Weighted Anderson clusters for a spin-(1, ½) Heisenberg strip with two sites, one triangle and one square per cell

Each cell n ∈ ℤ has spins aₙ and bₙ of lengths 1 and ½ (ħ = 1), and

H = Σₙ [aₙ·bₙ + aₙ·aₙ₊₁ + aₙ·aₙ₊₂ + bₙ·bₙ₊₁].

Bound the ground-state energy per cell, e, by sharing each coupling among its copies in a finite cluster, equally and then optimally.

Gaps come from the printed, rounded bounds.

If the translates of K add up to H, then e is at least K's lowest level. All bounds are verified and rounded outwards. On the consecutive sites a₁, b₁, a₂, b₂, a₃ (written a₁…a₃), equal shares give

K = (1/2) (a₁·b₁ + a₂·b₂ + a₁·a₂ + a₂·a₃) + a₁·a₃ + b₁·b₂.

For total spin 0, with a₁ + b₁ and a₁ + b₁ + a₂ of lengths (½, ½), (3/2, ½), (½, 3/2) or (3/2, 3/2), the matrix is [[−43/36, 7√2/18, 5√2/9, 2√10/9], [7√2/18, −47/36, −2/9, √5/9], [5√2/9, −2/9, −43/18, −√5/18], [2√10/9, √5/9, −√5/18, −19/9]]. The sectors of K begin at −3.0772 for total spin 0 (4 multiplets), −2.975 for 1 (9), −1.731 for 2 (8), 0.065 for 3 (4) and 2.75 for 4 (1). The lowest is a root of 64λ⁴ + 448λ³ + 1044λ² + 898λ + 193. So e ≥ −3.078.

On b₁…a₄, equal shares give

K = (1/2) (a₂·b₂ + a₃·b₃ + a₂·a₃ + a₃·a₄ + b₁·b₂ + b₂·b₃) + a₂·a₄.

The sectors of K begin at −3.038004 for total spin ½ (13 multiplets), −2.662 for 3/2 (17), −1.678 for 5/2 (12), 0.069 for 7/2 (5) and 2.75 for 9/2 (1). So e ≥ −3.039.

The lowest multiplet has ⟨a₂·b₂⟩ = −0.49 and ⟨a₃·b₃⟩ = −0.93; ⟨a₂·a₃⟩ = −0.06 and ⟨a₃·a₄⟩ = −0.19; ⟨b₁·b₂⟩ = −0.58 and ⟨b₂·b₃⟩ = −0.19. To first order, moving part of a positive coupling to a copy with a higher mean raises the level. Optimizing and rounding gives

K = 0.8 a₂·b₂ + 0.2 a₃·b₃ + 0.55 a₂·a₃ + 0.45 a₃·a₄ + a₂·a₄ + 0.45 b₁·b₂ + 0.55 b₂·b₃.

The sectors of K begin at −2.9553 for total spin ½, −2.734 for 3/2, −2.101 for 5/2, −0.139 for 7/2 and 2.75 for 9/2. So e ≥ −2.956.

Matrix-product states of bond dimension χ give e ≤ −1.930 (χ = 2), −2.079 (χ = 4), −2.179 (χ = 8), −2.225 (χ = 16), −2.251 (χ = 32) and −2.257 (χ = 48). For 8 of the 12 clusters tried, picked by their results, the table has the lower bound with equal shares, that level's total spin, and the bound with optimized shares. A gap is the distance to −2.257 as a fraction of |e| ≈ 2.257.

cluster | spins | states | equal shares | total spin | gap | optimized | gap | time
a₁…a₃ | 5 | 108 | −3.078 | 0 | 36% | −3.050 | 35% | 0.03 s
a₁…b₃ | 6 | 216 | −2.875 | ½ | 27% | −2.872 | 27% | 0.05 s
a₁…a₄ | 7 | 648 | −2.914 | ½ | 29% | −2.756 | 22% | 0.2 s
a₁…b₄ | 8 | 1296 | −2.976 | 0 | 32% | −2.736 | 21% | 0.3 s
b₁…b₅ | 9 | 2592 | −2.936 | ½ | 30% | −2.718 | 20% | 0.4 s
a₁…a₅ | 9 | 3888 | −2.636 | 0 | 17% | −2.497 | 11% | 0.6 s
a₁…b₅ | 10 | 7776 | −2.626 | ½ | 16% | −2.454 | 8.7% | 0.9 s
b₁…b₆ | 11 | 15552 | −2.617 | 0 | 16% | −2.454 | 8.7% | 3 s

So −2.454 ≤ e ≤ −2.257. The lower bound comes from the row a₁…b₅, by a separate certificate that is not printed. Optimized, a₁…a₅ already beats the −2.617 of eleven spins with equal shares. On b₁…b₅ optimizing gains 0.218. With the rest kept equal, reweighting aₙ·bₙ alone recovers 6% of the unrounded gain; aₙ·aₙ₊₁ alone, 90%; aₙ·aₙ₊₂ alone, under 0.1%; bₙ·bₙ₊₁ alone, 41% (separate gains need not add up).

On b₁…b₆, the rounded shares below, listed from left to right, prove e ≥ −2.456. This cluster's −2.454 in the table above uses the shares before rounding. At the optimum, some state of the lowest level gives all copies of a term one mean. The means are uncertified.

term | copies' means at equal shares | new shares | common mean at the optimum | trial state
aₙ·bₙ | −0.52, −0.46, −0.46, −0.75, −0.79 | 0.14, 0.09, 0.55, 0.1, 0.12 | −0.717 | −0.782
aₙ·aₙ₊₁ | −0.97, −0.05, −0.01, −0.92 | 0.16, 0.34, 0.35, 0.15 | −0.397 | −0.404
aₙ·aₙ₊₂ | −1.17, −1.44, −1.06 | 0.44, 0.13, 0.43 | −1.107 | −0.894
bₙ·bₙ₊₁ | −0.49, −0.25, −0.49, 0.03, −0.34 | 0.01, 0.24, 0.26, 0.27, 0.22 | −0.232 | −0.179

Periodic rings have the uncertified energies per cell −1.8795 for 5 cells (above [−2.454, −2.257]) and −2.2935 for 6 (inside).

With coupling J on bₙ·bₙ₊₁, the cluster b₁…a₄ has these rounded best shares. The upper bounds use χ ≤ 16.

J | equal-share bound | shares of aₙ·bₙ | aₙ·aₙ₊₁ | bₙ·bₙ₊₁ | e ≥ | e ≤
0.25 | −2.844 | 0.9, 0.1 | 0.6, 0.4 | 0.1, 0.15 | −2.730 | −2.118
0.5 | −2.881 | 0.9, 0.1 | 0.6, 0.4 | 0.2, 0.3 | −2.801 | −2.151
1.5 | −3.246 | 0.8, 0.2 | 0.5, 0.5 | 0.7, 0.8 | −3.153 | −2.336
2 | −3.471 | 0.8, 0.2 | 0.5, 0.5 | 0.9, 1.1 | −3.360 | −2.483